Certified bond orders and charges of a C₁₀H₁₀ non-Kekulé diradical with one triangle in the Hubbard model

The molecule is C₁₀H₁₀, with the SMILES [CH2]C=C1C(C=C)=C1C([CH2])=C. Its 10 carbons, numbered in that order, have one π orbital each, and the 10 bonds are 1–2–3–4–5–6, 7–8–9, 3–7, 4–7 and 8–10. The Hamiltonian is H = −t Σ hᵢⱼ + U Σ nᵢ↑nᵢ↓, where hᵢⱼ = Σσ (c†ᵢσ cⱼσ + h.c.) hops along a bond. Here t = 1 and U = 2, so energies are in units of t.

Consider the lowest state of this finite lattice model with 10 π electrons and total spin S = Sᶻ = 0, or the equal mixture if there are several. We bound its expectation values of 12 local operators X, such as h₁₂, n₂, n₉↑n₉↓ and S₁·S₂. A bond's order is ⟨hᵢⱼ⟩/2.

Bounds are rounded outwards (lower ones down, upper ones up, after a tiny safety margin that can shift even round values). Ratios and percentages come from the printed numbers.

The Hückel levels are −2.511, −1.524, −1.247, −0.759, 0, 0.445, 0.544, 1.294, 1.802 and 1.956, so 10 free electrons close a shell below a gap of 0.445. Atom by atom, the frontier orbitals are (0, 0, 0, 0, 0, 0, 0, 0, 0.71, −0.71) at 0 and (0.52, −0.23, −0.42, 0.42, 0.23, −0.52, 0, 0, 0, 0) at 0.445. A Lanczos vector of spin 0 over 63,504 determinants shows that the lowest singlet has ⟨H⟩ ≤ −7.7168, against −7.1787 for the best determinant found, a correlation energy of 0.5381. So that singlet's ⟨X⟩ lies between the least and greatest values over all moments that obey its ceiling on ⟨H⟩, make ⟨A†B⟩ a positive semidefinite matrix, and have ⟨A†Z⟩ = 0 for Z = Σnᵢ − 10 and the total Sᶻ and S⁺. They are also invariant under spin rotations and the four permutations of the atoms that preserve H. A and B run over 1, cᵢσ, nᵢ, nᵢ↑nᵢ↓, cᵢ↑cᵢ↓ and the spins Sᵢ and the families below, together with adjoints, spin-rotated images and i ↔ j.

level | added | moments | ⟨H⟩ ≥ | room under the ceiling | room/correlation energy | seconds for all X
1 | nᵢ↓cᵢ↑ on the 10 atoms | 224 | −8.5055 | 0.7887 | 147% | 2.4
2 | Sᶻᵢcⱼ↑ + S⁻ᵢcⱼ↓ on the 10 bonds | 429 | −8.0437 | 0.3269 | 61% | 8.2
3 | Sᶻᵢcₖ↑ + S⁻ᵢcₖ↓ on the 11 pairs i, k two bonds apart; c†ⱼ↓cᵢ↑cᵢ↓ on the 10 bonds; c†c and cc on all 45 pairs (the D, Q and G conditions) | 1956 | −7.8034 | 0.0866 | 16% | 290
4 | stationarity conditions, ⟨[H, A†B]⟩ = 0, true of any eigenstate, for A and B of the form cᵢ↑ or nᵢ↓cᵢ↑ | 1974 | −7.7958 | 0.0790 | 15% | 280

Each end of each interval on ⟨X⟩ has its own verified certificate.

X | free electrons | level 1 | level 2 | level 3 | level 4 | symmetry-averaged trial state
h₁₂ | 1.790 | [0.61, 1.96] | [0.91, 1.84] | [1.158, 1.683] | [1.283, 1.606] | 1.419
h₂₃ | 0.866 | [0.17, 1.65] | [0.50, 1.49] | [0.734, 1.285] | [0.845, 1.166] | 1.070
h₃₄ | 1.104 | [−0.29, 1.78] | [0.03, 1.58] | [0.288, 1.202] | [0.449, 1.097] | 0.539
h₃₇ | 1.154 | [0.18, 1.40] | [0.44, 1.33] | [0.763, 1.219] | [0.842, 1.150] | 1.096
h₇₈ | 0.742 | [−0.30, 1.70] | [0.16, 1.52] | [0.468, 1.216] | [0.643, 1.083] | 0.760
h₁₂ − h₃₄ | 0.686 | [−0.53, 1.90] | [−0.15, 1.54] | [0.243, 1.222] | [0.415, 1.023] | 0.880
n₂ | 1.028 | [0.63, 1.44] | [0.77, 1.30] | [0.909, 1.182] | [0.995, 1.086] | 1.062
n₇ | 0.755 | [0.32, 1.53] | [0.48, 1.33] | [0.670, 1.086] | [0.795, 0.989] | 0.860
n₂↑n₂↓ | 0.264 | [0.00, 0.49] | [0.05, 0.37] | [0.113, 0.288] | [0.163, 0.230] | 0.210
n₉↑n₉↓ | 0.532 | [−0.01, 0.49] | [0.01, 0.40] | [0.045, 0.275] | [0.080, 0.248] | 0.095
S₁·S₂ | −0.300 | [−0.70, 0.70] | [−0.56, −0.13] | [−0.470, −0.242] | [−0.429, −0.290] | −0.338
S₃·S₄ | −0.114 | [−0.70, 0.70] | [−0.46, 0.15] | [−0.247, 0.076] | [−0.213, 0.056] | 0.006

Level 1 proves that the interaction lowers ⟨n₉↑n₉↓⟩. Level 3 proves that bond 1–2 has a higher order than 3–4. Level 4 proves that atom 7 has a positive π charge. No level proves that the interaction lowers ⟨S₁·S₂⟩ or that atom 2 has a negative π charge, as in the trial state. Subtracting level 4's intervals of h₁₂ and h₃₄ would give [0.186, 1.157], 1.60 times as wide as bounding the difference itself. Stationarity narrows the intervals by 17% for S₃·S₄ up to 67% for n₂.

A worse trial state raises the ceiling. At level 3 the interval for h₃₄ then grows like this:

ceiling raised by | room | interval | width/√room
0 | 0.0866 | [0.288, 1.202] | 3.1
0.09 | 0.1766 | [0.137, 1.381] | 3.0
0.3 | 0.3866 | [−0.085, 1.604] | 2.7
1 | 1.0866 | [−0.537, 1.890] | 2.3

From the first row to the third, the width goes as the room to the power 0.41.